Weighted Anderson clusters for the spin-½ Heisenberg chain with four-spin exchange

Each site n ∈ ℤ has a spin Sₙ of length ½ (ħ = 1), and

H = Σₙ [Sₙ·Sₙ₊₁ + (Sₙ·Sₙ₊₁)(Sₙ₊₂·Sₙ₊₃)].

Bound the ground-state energy per site, e, by sharing each coupling among its copies in a finite cluster, equally and then optimally.

Gaps come from the printed, rounded bounds.

If the translates of K add up to H, then e is at least K's lowest level. All bounds are verified and rounded outwards. On S₁…S₄, equal shares give

K = (1/3) (S₁·S₂ + S₂·S₃ + S₃·S₄) + (S₁·S₂)(S₃·S₄).

For total spin 1, with S₁ + S₂ and S₁ + S₂ + S₃ of lengths (0, ½), (1, ½) or (1, 3/2), the matrix is [[−17/48, √3/12, 0], [√3/12, −19/144, 7√2/36], [0, 7√2/36, −11/144]]. The sectors of K begin at (3 − 4√3)/48 ≈ −0.082 for total spin 0 (2 multiplets), −(7 + 2√65)/48 ≈ −0.482 for 1 (3) and 0.3125 for 2 (1). So e ≥ −0.482.

The lowest multiplet has ⟨S₁·S₂⟩ = −0.22, ⟨S₂·S₃⟩ = −0.50 and ⟨S₃·S₄⟩ = −0.22. To first order, moving part of a positive coupling to a copy with a higher mean raises the level. Optimizing and rounding gives

K = 0.5 S₁·S₂ + 0.5 S₃·S₄ + (S₁·S₂)(S₃·S₄).

For total spin 1, with S₁ + S₂ and S₁ + S₂ + S₃ of lengths (0, ½), (1, ½) or (1, 3/2), the matrix is [[−7/16, 0, 0], [0, 1/16, √2/4], [0, √2/4, −3/16]]. The sectors of K begin at −0.1875 for total spin 0, −0.4375 for 1 and 0.3125 for 2. So e ≥ −0.4375.

Matrix-product states of bond dimension χ give e ≤ −0.294 (χ = 2), −0.3195 (χ = 4), −0.3215 (χ = 8), −0.32189 (χ = 16) and −0.3219 (χ = 32 to 48). The table has each cluster's lower bound with equal shares, that level's total spin, and the bound with optimized shares. A gap is the distance to −0.3219 as a fraction of |e| ≈ 0.3219.

cluster | states | equal shares | total spin | gap | optimized | gap | time
S₁…S₄ | 16 | −0.482 | 1 | 50% | −0.4375 | 36% | 0.01 s
S₁…S₅ | 32 | −0.395 | ½ | 23% | −0.376 | 17% | 0.01 s
S₁…S₆ | 64 | −0.435 | 1 | 35% | −0.358 | 11% | 0.02 s
S₁…S₇ | 128 | −0.411 | 3/2 | 28% | −0.351 | 9.0% | 0.03 s
S₁…S₈ | 256 | −0.373 | 2 | 16% | −0.344 | 6.9% | 0.2 s
S₁…S₉ | 512 | −0.379 | 3/2 | 18% | −0.338 | 5.0% | 0.2 s
S₁…S₁₀ | 1024 | −0.383 | 2 | 19% | −0.334 | 3.8% | 0.7 s
S₁…S₁₁ | 2048 | −0.369 | 5/2 | 15% | −0.334 | 3.8% | 2 s
S₁…S₁₂ | 4096 | −0.355 | 2 | 10% | −0.3308 | 2.8% | 3 s
S₁…S₁₃ | 8192 | −0.365 | 5/2 | 13% | −0.3291 | 2.2% | 6 s
S₁…S₁₄ | 16384 | −0.362 | 3 | 12% | −0.3286 (unconverged) | 2.1% | 19 s

So −0.3286 ≤ e ≤ −0.3219. The lower bound comes from the row S₁…S₁₄, by a separate certificate that is not printed. Optimized, S₁…S₇ already beats the −0.355 of twelve spins with equal shares. On S₁…S₁₁ optimizing gains 0.035. With the rest kept equal, reweighting Sₙ·Sₙ₊₁ alone recovers 86% of the unrounded gain; (Sₙ·Sₙ₊₁)(Sₙ₊₂·Sₙ₊₃) alone, 23% (separate gains need not add up).

On S₁…S₁₃, the rounded shares below, listed from left to right, prove e ≥ −0.3295. This cluster's −0.3291 in the table above uses the shares before rounding. At the optimum, some state of the lowest level gives all copies of a term one mean. The means are uncertified.

term | copies' means at equal shares | new shares | common mean at the optimum | trial state
Sₙ·Sₙ₊₁ | −0.64, −0.26, 0.11, −0.32, −0.54, −0.03, −0.03, −0.54, −0.32, 0.11, −0.26, −0.64 | 0.016, 0.039, 0.068, 0.105, 0.128, 0.143, 0.144, 0.128, 0.105, 0.069, 0.039, 0.016 | −0.244 | −0.246
(Sₙ·Sₙ₊₁)(Sₙ₊₂·Sₙ₊₃) | −0.11, −0.002, −0.13, −0.13, −0.05, −0.05, −0.13, −0.13, −0.002, −0.11 | 0.044, 0.071, 0.1, 0.135, 0.149, 0.15, 0.135, 0.101, 0.071, 0.044 | −0.085 | −0.076

Periodic rings have the uncertified energies per site −0.3281 for 14 sites (inside [−0.3286, −0.3219]), −0.3194 for 15 (above) and −0.3158 for 16 (above).

With coupling J on (Sₙ·Sₙ₊₁)(Sₙ₊₂·Sₙ₊₃), the cluster S₁…S₄ has these rounded best shares. The upper bounds use χ ≤ 16.

J | equal-share bound | shares of Sₙ·Sₙ₊₁ | e ≥ | e ≤
0.25 | −0.409 | 0.3, 0.4, 0.3 | −0.394 | −0.380
0.5 | −0.398 | 0.42, 0.16, 0.42 | −0.358 | −0.321
1.5 | −0.569 | 0.5, 0, 0.5 | −0.53125 | −0.369
2 | −0.658 | 0.5, 0, 0.5 | −0.625 | −0.426